The fourth Pᵉ level of four bosons on a centre of charge 6, by projecting the repulsion

Four identical spinless bosons of unit mass and charge −1 move around a fixed charge Z = 6. In the continuum and in atomic units, H = Σᵢ(pᵢ²/2 − 6/rᵢ) + Σᵢ<ⱼ 1/rᵢⱼ. The sector Pᵉ has L = 1 and even parity, with multiplets at E₁ ≤ E₂ ≤ …. Enclose E₄.

Bounds and ranges are rounded outwards (lower ends down, upper ends up), with levels without repulsion and the blocks' levels rounded down. The shares kept and each step's gap come from the printed numbers.

Without repulsion the orbitals lie at −18/n², and Pᵉ begins with 1s²2p3p at −42.5; 1s²2p4p at −41.625; 1s²2p5p at −41.22; 1s²2p6p at −41; 1s²2p7p at −40.868. So E₄ ≥ −41. As Z → ∞ the fourth level becomes 1s²2p6p. The hydrogenic Slater integrals of 1s²2p6p, in units of Z, are F⁰ = 5/8 for 1s²; F⁰ = 59/243, G¹ = 112/2187 for 1s2p; F⁰ = 0.02748, G¹ = 0.001599 for 1s6p; F⁰ = 0.02576, F² = 0.002683, G⁰ = 7.900×10⁻⁴, G² = 0.001062 for 2p6p.

For a projector P on pair functions, Cauchy–Schwarz gives 1/r₁₂ ≥ P(P r₁₂ P)⁻¹P (Bazley). With a single function this replaces ⟨1/r₁₂⟩ by 1/⟨r₁₂⟩. At Z = 6 the six pairs of 1s²2p6p Pᵉ are:
pair | number | ⟨1/r₁₂⟩ | ⟨r₁₂⟩ | share kept
1s² S | 1 | F⁰ = 3.750 | 0.3646 | 73%
1s2p P° | 2 | F⁰ + G¹/3 = 1.559 | 0.8514 | 75%
1s6p P° | 2 | F⁰ + G¹/3 = 0.1681 | 8.837 | 67%
2p6p Pᵉ | 1 | F⁰ − F²/5 − G⁰ + G²/5 = 0.1479 | 8.886 | 76%
Summed over pairs, that keeps 5.43 of a repulsion of 7.35.

Let P cover all pairs from 1s, 2p–6p, so that a boson outside this set feels no repulsion. Lower all omitted orbitals of each l to the first of them, written for instance ≥3d (Fox). This comparison Hamiltonian splits into blocks. The inner block, with all four in the set, has 160 states, starting at −35.976, −35.686, −35.547 and −35.070. The others have infinitely degenerate levels. Here are the lowest few, one for each symmetry of the core, which is named by its largest component:
1s² S + ≥3d, ≥3d: −33.239 − 18/9 − 18/9 ≥ −37.239
1s²2p P° + ≥7p: −35.362 − 18/49 ≥ −35.730
The first undercuts −35.070, so E₄ ≥ −37.239.

Next we add hydrogenic shells or compact orbitals r^(l+j) exp(−12r), j = 0, 1, …, whose one-boson levels are also replaced by lower bounds. Compact (1,1) means one s and one p in all. At each step E₄ lies above the lesser of the two block columns, and below full CI in the same orbitals, all verified in interval arithmetic. Gaps are relative to 6.508, the best CI energy's rise above −41, and times leave out the integrals and the other moves.
step | added | states | inner block's fourth level | lowest other block | CI | gap | seconds | other moves tried, and their gaps
1 | 1s, 2p–6p | 160 | −35.070 | S + ≥3d, ≥3d at −37.239 | −33.437 | 58% | 0.09 | –
2 | 7p–8p, 3d | 728 | −35.488 | P° + ≥9p at −35.576 | −34.298 | 20% | 0.2 | –
3 | compact (1,1) | 1312 | −34.926 | P° + ≥9p at −35.014 | −34.369 | 9.9% | 0.3 | 9p–10p: 18%
4 | compact (2,2,1) | 2862 | −34.713 | P° + ≥9p at −34.801 | −34.445 | 5.5% | 0.4 | 9p–10p, 4d, 4f: 8.6%
5 | compact (3,3,2,1) | 7068 | −34.627 | S + ≥4d, ≥4d at −34.734 | −34.476 | 4.0% | 0.8 | 9p–10p, 4d, 4f: 4.2%
6 | 9p–10p, 4d, 4f | 17807 | −34.626 | P° + ≥11p at −34.640 | −34.480 | 2.5% | 2.7 | compact (5,4,3,2): 3.5%
7 | compact (5,4,3,2) | 35805 | −34.588 | P° + ≥11p at −34.602 | −34.492 | 1.7% | 4.8 | 11p: 2.2%
8 | 11p | 42277 | −34.587 | P° + ≥12p at −34.578 | −34.492 | 1.5% | 5.5 | –
Step 2 moves the limiting block's ≥3d to ≥4d for two bosons, worth 18(1/9 − 1/16 + 1/9 − 1/16) = 1.75, and the bound, now set by P° + ≥9p, gains 1.663. Step 6 moves the limiting block's ≥4d to ≥5d for two bosons, worth 18(1/16 − 1/25 + 1/16 − 1/25) = 0.810, and the bound, now set by P° + ≥11p, gains 0.094. Thus −34.587 ≤ E₄ ≤ −34.492, from step 8.

These diagnostics are uncertified, and use unrounded values. The last CI state's repulsion of 5.66 comes mainly from the pair symmetries below. The fourth column is the share that the projection misses in each step's own CI state. The last is how far the fourth inner level, whichever state that then is, falls if this symmetry's repulsion is dropped.
symmetry | pairs | repulsion | missed at steps 1–8 | fall
S | 1.00 | 3.44 | 26%, 26%, 6.4%, 3.0%, 2.1%, 2.1%, 1.7%, 1.7% | 3.54
P° | 4.00 | 2.14 | 5.1%, 6.6%, 4.4%, 2.4%, 1.3%, 1.2%, 0.78%, 0.78% | 2.74
Pᵉ | 1.00 | 0.0783 | 4.2%, 1.2%, 1.2%, 1.2%, 1.1%, 0.88%, 0.77%, 0.77% | 0.0902
In all 0.075 is missed, 77% of it in S pairs, against a last gap of 0.095. Traces aside, the CI state (in brackets, the inner block's) has 1.999 (1.999) s and 2.001 (2.001) p bosons, and in unscreened orbitals it includes 44% (43%) 1s²2p8p, 17% (21%) 1s²2p7p, 11% (8.9%) 1s²3p8p and 10% (9.3%) 1s²2p6p.

A core with L = 0 and even parity can't couple with a free boson to Pᵉ. The Pᵉ continuum starts at the lowest P° level of three bosons, which a separate calculation puts in [−34.370, −34.369]. So E₄ is bound by 0.122 to 0.218. Step 8's other eigenvalues put E₁ in [−35.039, −34.935], E₂ in [−34.768, −34.669] and E₃ in [−34.650, −34.553]. With the inner block's next level in place of its fourth, the best step gives only E₅ ≥ −34.578, which proves no gap above E₄.

Beyond first order, Δ = E₄ + (41/36)Z² − 1.22541Z lies in [−0.940, −0.844]. Projection and CI at other charges give:
Z = 4 (1s, 2p–10p, 3d–5d, 4f–5f, 5g + 14 compact): E₄ in [−14.254, −14.156], Δ in [−0.934, −0.835]
Z = 10 (1s, 2p–8p, 3d + 25 compact): E₄ in [−102.612, −102.489], Δ in [−0.978, −0.854]